A particle in a polyomino of 21 squares

A B C D · ·
E F G H I ·
J K L M N O
P Q R S T U

A to U are unit squares. Bound the lowest eigenvalue λ of the continuum −∇² in the lettered region, with ψ = 0 on its walls. How much does λ rise when one square is removed?

Bounds, including those on each rise, are rounded outwards (lower ones down, upper ones up). Gaps and rises come from the printed bounds.

Enlarging the region lowers λ, so the enclosing 6×4 box gives λ ≥ π²(1/36 + 1/16) ≥ 0.8910. Rounding it into a disc of the same area 21 also lowers it (Faber–Krahn), so λ ≥ 2.4048²π/21 ≥ 0.8651. Along a wall-to-wall chord of length ℓ, the kinetic energy is at least π²/ℓ² per unit probability. Summed over the axis-parallel chords through a point, 1/ℓ² is 1/36 + 1/16 = 13/144 in J, K, L, M, P, Q, R and S; 1/25 + 1/16 = 41/400 in E, F, G and H; 1/16 + 1/16 = 1/8 in A, B, C and D; 1/36 + 1/9 = 5/36 in N and T; 1/25 + 1/9 = 34/225 in I; 1/36 + 1/4 = 5/18 in O and U. So λ ≥ 13π²/144 ≥ 0.8910.

The inscribed 4×4 rectangle ABCDEFGHJKLMPQRS gives λ ≤ π²/8 ≤ 1.234. A better trial state mixes the normalized ground states of two rectangles, each extended by zero: u₁ on ABCDEFGHJKLMPQRS (4×4, level 1.234) and u₂ on EFGHIJKLMNPQRST (5×3, level 1.492). Where they overlap, (∫uᵢuⱼ, ∫∇uᵢ·∇uⱼ) is (0.828, 0.839) for u₁u₂. These are rounded to the safe side, and ψ = 5u₁ + 2u₂ has ∫ψ² ≥ 45.56 and ∫|∇ψ|² ≤ 53.598, so λ ≤ 1.177.

Hersch's method gives each shared edge its own number p, and adds p∫ψ² over that edge to the energy on one side and −p∫ψ² on the other, which changes nothing in total. Each square then separates into intervals with these Robin coefficients at their ends (∞ at walls), and λ is at least the lowest square's level. The table gives each interval's two coefficients and its ground state, with rounded constants and coordinates measured within the square, and adds up the exact levels, each rounded down.

square | x ends: ground state | y ends: ground state | level ≥
A | (∞, −0.85): sin(0.661x) | (−0.79, ∞): sin(0.777(1−y)) | 0.436 + 0.604 = 1.040
B | (0.85, −0.16): cos(0.669x − 0.90) | (−0.8, ∞): sin(0.759(1−y)) | 0.447 + 0.576 = 1.023
C | (0.16, 0.35): cos(0.694x − 0.23) | (−0.81, ∞): sin(0.741(1−y)) | 0.481 + 0.548 = 1.029
D | (−0.35, ∞): sin(1.31(1−x)) | (−1.22, ∞): sinh(0.831(1−y)) | 1.715 − 0.690 = 1.025
E | (∞, −0.86): sin(0.639x) | (0, 0.79): cos(0.787y) | 0.408 + 0.619 = 1.027
F | (0.86, −0.18): cos(0.653x − 0.92) | (−0.02, 0.8): cos(0.775y + 0.026) | 0.425 + 0.601 = 1.026
G | (0.18, 0.29): cos(0.670x − 0.26) | (−0.04, 0.81): cos(0.763y + 0.052) | 0.449 + 0.582 = 1.031
H | (−0.29, 1.1): sin(0.620(1−x) + 0.51) | (−0.15, 1.22): sin(0.804(1−y) + 0.58) | 0.384 + 0.646 = 1.030
I | (−1.1, ∞): sinh(0.553(1−x)) | (−0.51, ∞): sin(1.15(1−y)) | −0.307 + 1.333 = 1.026
J | (∞, −0.85): sin(0.661x) | (0.78, 0): cos(0.783(1−y)) | 0.436 + 0.613 = 1.049
K | (0.85, −0.2): cos(0.627x − 0.94) | (0.78, 0.02): cos(0.799y − 0.77) | 0.392 + 0.637 = 1.029
L | (0.2, 0.19): cos(0.615x − 0.31) | (0.76, 0.04): cos(0.806y − 0.76) | 0.377 + 0.649 = 1.026
M | (−0.19, 0.63): cos(0.528x + 0.35) | (0.73, 0.15): cos(0.869y − 0.70) | 0.278 + 0.755 = 1.033
N | (−0.63, 1.71): sin(0.0446(1−x) + 0.026) | (0.62, 0.51): cos(1.01y − 0.55) | 0.001 + 1.029 = 1.030
O | (−1.71, ∞): sinh(1.57(1−x)) | (0.59, ∞): sin(1.88(1−y)) | −2.457 + 3.517 = 1.060
P | (∞, −0.86): sin(0.639x) | (∞, −0.78): sin(0.795y) | 0.408 + 0.631 = 1.039
Q | (0.86, −0.2): cos(0.631x − 0.94) | (∞, −0.78): sin(0.795y) | 0.398 + 0.631 = 1.029
R | (0.2, 0.15): cos(0.583x − 0.33) | (∞, −0.76): sin(0.828y) | 0.339 + 0.686 = 1.025
S | (−0.15, 0.52): cos(0.509x + 0.29) | (∞, −0.73): sin(0.876y) | 0.259 + 0.767 = 1.026
T | (−0.52, 1.03): sinh(0.148(1−x) + 0.14) | (∞, −0.62): sin(1.03y) | −0.022 + 1.057 = 1.035
U | (−1.03, ∞): sinh(0.301(1−x)) | (∞, −0.59): sin(1.06y) | −0.091 + 1.133 = 1.042

Hence λ ≥ 1.023, set by B. Subdividing tightens this. Each row below uses the optimal p on its grid for the lower bound, and Rayleigh–Ritz with piecewise biquadratic functions for the upper one. Graded parts grow as 1:3:5:… from both ends.

parts per side | numbers p | functions | lower | upper | gap/upper | time
1 | 32 | 65 | 1.030 | 1.057 | 2.6% | 9 ms
2 equal | 148 | 297 | 1.041 | 1.054 | 1.2% | 20 ms
4 equal | 632 | 1265 | 1.0472 | 1.0529 | 0.54% | 70 ms
8 equal | 2608 | 5217 | 1.0500 | 1.0526 | 0.25% | 0.2 s
8 graded | 2608 | 5217 | 1.0509 | 1.0524 | 0.14% | 0.3 s
16 graded | 10592 | 21185 | 1.05189 | 1.05228 | 0.037% | 1.6 s

The certificate's 1.023 closes 82% of the gap between the chords' 0.8910 and the upper bound 1.05228.

Removing a square can only raise λ. The same method encloses the new level, here for seven of the squares, favouring the well-occupied ones, beside the (uncertified) probability that each held before. Rises are measured from [1.05189, 1.05228].

removed | probability | lower | upper | rise
C | 3.1% | 1.340 | 1.342 | 27% to 28%
F | 11% | 1.597 | 1.601 | 51% to 53%
G | 15% | 2.093 | 2.098 | 98% to 100%
H | 7.9% | 1.549 | 1.552 | 47% to 48%
K | 12% | 1.643 | 1.648 | 56% to 57%
L | 17% | 2.329 | 2.336 | 121% to 123%
S | 2.8% | 1.281 | 1.284 | 21% to 23%